Closed-form bounds for a 15-site piece of the square lattice in the Hubbard model

The sites, with one orbital each, lie on a square grid:

     1   2
 3   4   5   6   7   8   9
10  11          12  13  14  15

The 18 nearest-neighbour bonds are 1–2, 3–4–…–9, 10–11, 12–13–14–15, 1–4, 2–5, 3–10, 4–11, 7–12, 8–13 and 9–14. The Hamiltonian is H = −t Σ hᵢⱼ + U Σ nᵢ↑nᵢ↓, where hᵢⱼ = Σσ (c†ᵢσ cⱼσ + h.c.) hops along a bond. Here t = 1 and U = 1, so energies are in units of t.

We bracket E₀, the lowest energy of this finite lattice model with 15 electrons, from the bond graph and its spectrum. Working figures are rounded, while bounds come from interval arithmetic.

Bounds are rounded outwards (lower ones down, upper ones up), and working figures to the nearest. Gaps and percentages come from the printed bounds, and a percentage after “at least” is rounded down.

The graph is bipartite, with the eight sites 1, 3, 5, 7, 9, 11, 13 and 15 on one sublattice and seven on the other, so by Lieb's theorem the ground state has spin 1/2. Its adjacency matrix A has three zero eigenvalues, and the others are ±x, where y = x² solves y⁶ − 18y⁵ + 116y⁴ − 326y³ + 404y² − 194y + 30 = 0. So x = 2.58618, 2.46155, 1.62358, 1.34319, 0.70892 and 0.55653. Dropping the repulsion gives E₀ ≥ −2Σx ≥ −18.560.

At half filling the repulsion equals 0.5Σ(nᵢ − 1)². Give each site all of its repulsion and half of each hop. Its d neighbours act as one orbital with hopping √d/2, so that star's lowest energy is 0.25 − √(0.0625 + d). With one of degree 1, eight of degree 2, five of degree 3 and one of degree 4, E₀ ≥ −0.7808 − 8×1.1862 − 5×1.5000 − 1.7656 = −19.5360, which is below −2Σx.

Langer and Mattis's bound splits H − 3.75 by spin, into two copies of Tσ + 0.25Σsᵢ(nᵢσ − ½), where Tσ is one spin's hopping and sᵢ = 2nᵢ,−σ − 1 = ±1 is conserved. With s the diagonal matrix of those signs, each is at least −½tr√(A² + 0.0625 − 0.25(As + sA)). Changing sign on one sublattice reverses only the last term, so by concavity it can be dropped:
E₀ ≥ 3.75 − tr√(A² + 0.0625) ≈ 3.75 − 2(2.5982 + 2.4742 + 1.6427 + 1.3663 + 0.7517 + 0.6101) − 3×0.25 = −15.8864, and the certified bound is E₀ ≥ −15.887.

Counting closed walks avoids the eigenvalues. From tr A² = 36, Jensen's inequality gives E₀ ≥ 3.75 − 15√(12/5 + 0.0625) ≥ −19.789. The graph has 18 bonds, 29 two-bond paths, 44 three-bond paths, nine three-armed stars, four 4-cycles, 11 tailed 4-cycles and one 6-cycle, so tr A⁴ = 2×18 + 4×29 + 8×4 = 184 and tr A⁶ = 2×18 + 12×29 + 6×44 + 12×9 + 48×4 + 12×11 + 12×1 = 1092. The Gauss rule with these moments of y = x² has nodes at the roots of 366y² − 2439y + 1364, 0.6162 and 6.0477, with weights 10.0738 and 4.9262. It can only overestimate √(y + 0.0625), whose fourth derivative is negative, so E₀ ≥ −16.727, which recovers 78% of the 3.902 that Jensen lost.

For upper bounds, let the two spins fill the negative levels of −A with opposite staggered potentials ±Δ. At Δ = 0.2, with ω = √(x² + Δ²), each eigenvalue ±x contributes −x²/ω to the hopping energy and Δ/ω to the total staggered moment.

x | eigenvalues | ω | x²/ω | Δ/ω
2.58618 | 2 | 2.59390 | 2.57848 | 0.07710
2.46155 | 2 | 2.46966 | 2.45347 | 0.08098
1.62358 | 2 | 1.63585 | 1.61140 | 0.12226
1.34319 | 2 | 1.35800 | 1.32854 | 0.14728
0.70892 | 2 | 0.73659 | 0.68229 | 0.27152
0.55653 | 2 | 0.59138 | 0.52373 | 0.33819
0.00000 | 3 | 0.20000 | 0.00000 | 1.00000

The hopping energy is −18.35582, and the moment per site is m = 0.338311. Each site's double occupancy is (1 − mᵢ²)/4, and uneven moments only lower the total, so this spin-density wave's repulsion is at most 3.75(1 − m²) ≈ 3.32080, and E₀ ≤ −15.035. A self-consistent unrestricted determinant reaches −15.123, with |n↑ − n↓| = 0.57 (3, 11), 0.44 (10), 0.42 (2), 0.39 (4), 0.32 (1), 0.29 (15), 0.26 (5), 0.25 (13), 0.24 (7), 0.09 (6), 0.07 (12), 0.06 (8, 14) and 0.04 (9) on the sites in brackets.

A product of singlets puts the two-electron ground state on 2–5, 3–10, 4–11, 6–7, 8–9, 12–13 and 14–15 (0.5 − √4.25 = −1.56155 each), and leaves one electron on site 1. The other 11 bonds average to zero, so E₀ ≤ −10.930.

With the unrestricted determinant, −15.887 ≤ E₀ ≤ −15.123, a gap of 5.1% of that state's binding energy from separate sites. A matrix-product state of bond dimension 200 reaches −15.366, so at least 31% of that gap is on the upper side. Redoing the closed-form constructions at other U gives:

U | E₀ ≥ | ≤ spin-density wave | ≤ product of singlets | gap to the best of these
0.5 | −17.144 | −16.775 | −12.358 | 2.2%
2 | −13.788 | −11.912 | −8.652 | 16%
4 | −10.763 | −7.781 | −5.798 | 38%
8 | −7.249 | −4.320 | −3.304 | 68%
16 | −4.195 | −2.226 | −1.723 | 88%